The 2pπ level of NeN¹⁶⁺ at R = 0.8 bohr

An electron in ℝ³ has H = −½Δ − 10/r_A − 7/r_B in atomic units, with A and B fixed 0.8 apart. In ξ = (r_A+r_B)/0.8 and η = (r_B−r_A)/0.8, 2pπ has axial angular momentum m = 1, no node in ξ and no node in η. We enclose the 2pπ eigenvalue E.

Bounds are rounded outwards (lower ones down, upper ones up). Gaps and percentages come from the printed numbers, unless stated otherwise.

At R = 0 the level is the 2p state of charge 17, at −289/8. At large R, 2pπ becomes A's n = 2 parabolic state with n₁ = 0, n₂ = 0, at −25/2.

With E = −(25/8)p², 2r_Ar_B(H−E) splits into
X = −∂(ξ²−1)∂ + 1/(ξ²−1) + p²(ξ²−1) − 13.6ξ on ξ > 1 and Y = −∂(1−η²)∂ + 1/(1−η²) + p²(1−η²) − 2.4η on |η| < 1.
Let α be X's lowest eigenvalue, and β Y's lowest. Both grow with p, and they cancel at the p of 2pπ. So any p and λ with α ≥ λ ≥ −β prove E ≥ −(25/8)p², and the reverse inequalities prove the reverse.

For a lower bound take p = 2.63 and λ = −6.45, and put ν = 13.6/2p = 680/263 and x = 5.26(ξ−1). Expand in Laguerre functions, f = √x e^(−x/2) Σ cₖLₖ⁽¹⁾(x), whose squared norms go as the binomials C(k+1,1). X is the diagonal 10.52(k+1) − ν(ν−1) − 13.6, plus D†D with D = x d/dx + x/2 − 417/263, minus 2.63/(x+10.52). D†D is a sum of squares that link neighbouring k. The last term is −1/4 plus more squares, since f²x/(x+10.52) is the minimum of (f−d)² + xd²/10.52 over a second series d with coefficients dₖ. Dropping the squares that reach k ≥ 2 can only lower X + 6.45. It leaves a diagonal tail ≥ 20.0 and this form, exact in the proof and rounded here:
−0.9795c₀² + 19.08c₁² + (1.086c₀ + 2c₁)² + 0.25(c₀ − d₀)² + 0.5(c₁ − d₁)² + 0.04753(d₀ − d₁)².
Gaussian elimination, here and below on the exact form, gives the pivots 0.298 (d₀), 0.239 (c₀), 0.533 (d₁), 3.81 (c₁). Each negative one counts an eigenvalue under λ, and with no negative pivot, α ≥ −6.45.

On series Σ (2l+1)uₗPₗ⁽¹⁾(η) of associated Legendre functions, Y − 6.45 has the form Σ C(l+1,2)[(2l+1)(l²+l−8.85)uₗ² + 2.4(l+2)(uₗ−uₗ₊₁)² + 6.9169(l+2)(l+3)(uₗ−uₗ₊₂)²/(2l+3)]. Dropping the squares that reach l ≥ 5 leaves a tail ≥ 21.15 and this symmetric 4×4 band matrix:
l | diagonal | to l+1 | to l+2 | pivot
1 | 3.251 | −7.2 | −16.60 | 3.25
2 | 52.54 | −28.8 | −59.29 | 36.6
3 | 249.7 | −72 | – | 47.4
4 | 1135 | – | – | 369
With no negative pivot, β ≥ 6.45 and E ≥ −(25/8)(2.63)² ≥ −21.62.

For an upper bound keep every square, but set the coefficients with k ≥ 2 or l ≥ 5 to zero, which can only raise α and β. At p = 2.59, λ = −6.6 and ν = 680/259, X + 6.6 gives
−1.158c₀² + 18.40c₁² + (1.125c₀ + 2c₁)² + 2(0.1255c₁)² + 0.25(c₀ − d₀)² + 0.5(c₁ − d₁)² + 0.04826(d₀ − d₁)² + 0.1448d₁²,
which is about −1.1 at (d₀, c₀, d₁, c₁) = (5, 7, 0, −1), so α < −6.6. Y − 6.6 gives Σ C(l+1,2)[(2l+1)(l²+l−9)uₗ² + 2.4(l+2)(uₗ−uₗ₊₁)² + 6.7081(l+2)(l+3)(uₗ−uₗ₊₂)²/(2l+3)], which is about −708 at (u₁, u₂, u₃, u₄) = (100, 20, 6, 1). So β < 6.6 and E < −20.96.

Keeping N Laguerre and L Legendre terms, and tuning p, gives these bounds on E. The spreads are the distances between the two bounds on α, and on β, at the true p.
N | L | α spread | β spread | lower | upper | gap/(−E) | time
0 | 0 | – | – | −47.3 | none | – | 6 ms
2 | 2 | 0.0003 | 5 | −38.1 | −20.5 | 83% | 8 ms
2 | 4 | 0.0003 | 0.2 | −21.48 | −21.10 | 1.8% | 7 ms
2 | 6 | 0.0003 | 0.0007 | −21.1194 | −21.1178 | 0.0076% | 7 ms
3 | 8 | 2×10⁻⁶ | 7×10⁻⁷ | −21.1179531 | −21.1179487 | 2.1×10⁻⁵% | 8 ms
4 | 10 | 4×10⁻⁸ | 3×10⁻¹⁰ | −21.117949516 | −21.117949442 | 3.5×10⁻⁷% | 6 ms
The first row, with no squares, solves 4p + 6.8/p − 46.24/p² = 14.25. With long cuts but one whole group of squares omitted, the bound is −37.3 without p²(1−η²) (77% too low), −24.3 without 2.4(1−η) (15% too low), −22.7 without D†D (7.5% too low) and −21.190 without the differences of the dₖ (0.34% too low).

Uncertified, the eigenfunctions of X and Y for 2pπ have ⟨ξ⟩ = 1.465, ⟨ξ²⟩ = 2.249, ⟨η⟩ = 0.402 and ⟨η²⟩ = 0.336. So ⟨1/r_A⟩ = (5/2)(1.465 + 0.402)/(2.249 − 0.336) = 2.44, ⟨1/r_B⟩ = (5/2)(1.465 − 0.402)/(2.249 − 0.336) = 1.39. Their unrounded values give ⟨−½Δ⟩ = 13.0 and, by the virial theorem, dE/dR = 10.

Stretching NeN¹⁶⁺ in 2pπ, cuts that reach a gap of 0.01% before rounding give:
R | p | N | L | E
0.4 | 1.5 | 3 | 5 | [−27.156, −27.154]
0.8 | 2.6 | 2 | 6 | [−21.120, −21.117]
1.2 | 3.6 | 3 | 7 | [−18.273, −18.271]
2 | 5.7 | 3 | 9 | [−15.972, −15.970]
3 | 8.2 | 2 | 11 | [−14.824, −14.822]
6 | 16 | 2 | 15 | [−13.667, −13.664]